Four electrons on a ring with a well

Four electrons (ħ = m = 1) move in the continuum on a ring of circumference 16, with −8 ≤ x ≤ 8, in the potential v(x) = −2χ[−0.25, 0.25], where χ is 1 on its interval and 0 elsewhere. They have the softened Coulomb repulsion w(r) = 2/√(r² + 0.25) along the chord r = (16/π)|sin(πΔx/16)|. E is the lowest singlet without flux. What does a flux Φ of half a quantum do?

Bounds, including those on w and one-electron levels, are rounded outwards (lower ones down, upper ones up). Tabulated gaps come from the printed numbers.

The lowest one-electron levels are:
Φ | orbital | free wavenumber | energy to first order in v | certified at least
0 | 1 | 0 | 0 − 0.063 | −0.379
0 | 2, 3 | ±(1/8)π | 0.077 − 0.063 ± 0.062 | 0.026, 0.076
0 | 4, 5 | ±(1/4)π | 0.308 − 0.063 ± 0.061 | 0.226, 0.306
0 | 6, 7 | ±(3/8)π | 0.694 − 0.063 ± 0.059 | 0.601, 0.690
½ | 1, 2 | ±(1/16)π | 0.019 − 0.063 ± 0.062 | −0.379, 0.019
½ | 3, 4 | ±(3/16)π | 0.173 − 0.063 ± 0.062 | 0.102, 0.172
Dropping w gives E ≥ −2 × 0.379 + 2 × 0.026 = −0.706, and w ≥ w(16/π) ≥ 0.390 for each of six pairs raises that to 1.634.

A preliminary trial state gives E ≤ 3.34. Bazley's inequality w ≥ P[P(w + c)⁻¹P]⁻¹P − c holds for any projection P and shift c > 0. If P keeps the orbital products with energy under the cutoff 3.34 + 6c, all others stay at or above 3.34, and a finite matrix gives the bound. Projected singly, the pairs in the orbitals (1,1,2,2), even or odd under exchange, would trade means for harmonic means:
pair | number | ⟨w⟩ | 1/⟨1/(w + 0.15)⟩ − 0.15
(1,1) even | 1 | 2.428 | 1.938
(1,2) odd | 3 | 0.484 − 0.015 ≈ 0.469 | 0.450
(1,2) even | 1 | 0.484 + 0.015 ≈ 0.499 | 0.454
(2,2) even | 1 | 1.236 | 0.821
First order is about −0.706 + 2.428 + 3 × 0.469 + 0.499 + 1.236 ≈ 4.864. The cutoff 4.24 keeps 1414 singlets and gives 3.261. The best trial state's main configurations in the first eight orbitals have these uncertified weights.
orbitals | energy | in that matrix's lowest state | in the best trial state
(1,2,3,3) | −0.379 + 0.026 + 2 × 0.076 = −0.201 | 0.3417 | 0.3402
(1,2,2,4) | −0.379 + 2 × 0.026 + 0.226 = −0.101 | 0.2042 | 0.2045
(1,2,4,4) | −0.379 + 0.026 + 2 × 0.226 = 0.099 | 0.1553 | 0.1553
(1,3,3,4) | −0.379 + 2 × 0.076 + 0.226 = −0.001 | 0.1244 | 0.1241
(1,1,2,2) | −2 × 0.379 + 2 × 0.026 = −0.706 | 0.0247 | 0.0244
(1,2,3,7) | −0.379 + 0.026 + 0.076 + 0.690 = 0.413 | 0.0206 | 0.0211
(1,2,3,5) | −0.379 + 0.026 + 0.076 + 0.306 = 0.029 | 0.0190 | 0.0186
all others | – | 0.1101 | 0.1118

Rayleigh–Ritz gives upper bounds, and gaps are relative to w's effect, 3.97.
c | cutoff | states | lower | upper | gap | time
0.15 | 4.24 | 1414 | 3.2617 | 3.2637 | 0.050% | 1.2 s
So 3.2617 ≤ E ≤ 3.2637. Even without w, the enclosures of the orbital energies would leave a gap of 0.00075. The trial state has ⟨Σw⟩ ≈ 3.28 and largest natural occupations 1.072, 1.058, 1.047, 0.690.

The same method encloses the other states.
state | bound without w | main orbitals and weight | lower | upper | minus E
lowest triplet at Φ = 0 | −0.656 | (1,2,3,4), 35% | 3.2564 | 3.2583 | [−0.0073, −0.0034]
lowest quintet at Φ = 0 | −0.051 | (1,2,3,4), 90% | 3.28181 | 3.28262 | [0.01811, 0.02092]
lowest singlet at Φ = ½ | −0.720 | (1,2,2,3), 44% | 3.2516 | 3.2529 | [−0.0121, −0.0088]
lowest triplet at Φ = ½ | −0.637 | (1,2,2,4), 24% | 3.2677 | 3.2700 | [0.0040, 0.0083]
lowest quintet at Φ = ½ | −0.086 | (1,2,3,4), 86% | 3.26807 | 3.26890 | [0.00437, 0.00720]
The flux lowers the ground state by between 0.0035 and 0.0067. The ground state is a triplet at Φ = 0 and a singlet at Φ = ½.

Other repulsions give:
w | ground state at Φ = 0 | at Φ = ½ | shift
0.2/√(r² + 0.25) | singlet [−0.1777, −0.1723] | singlet [−0.1904, −0.1850] | [−0.0181, −0.0073]
0.5/√(r² + 0.25) | singlet or triplet [0.539, 0.560] | singlet [0.522, 0.542] | [−0.038, 0.003]
1/√(r² + 0.25) | triplet [1.557, 1.569] | singlet [1.5413, 1.5500] | [−0.0277, −0.0070]
3/√(r² + 0.25) | triplet [4.88390, 4.88483] | singlet [4.88214, 4.88290] | [−0.00269, −0.00100]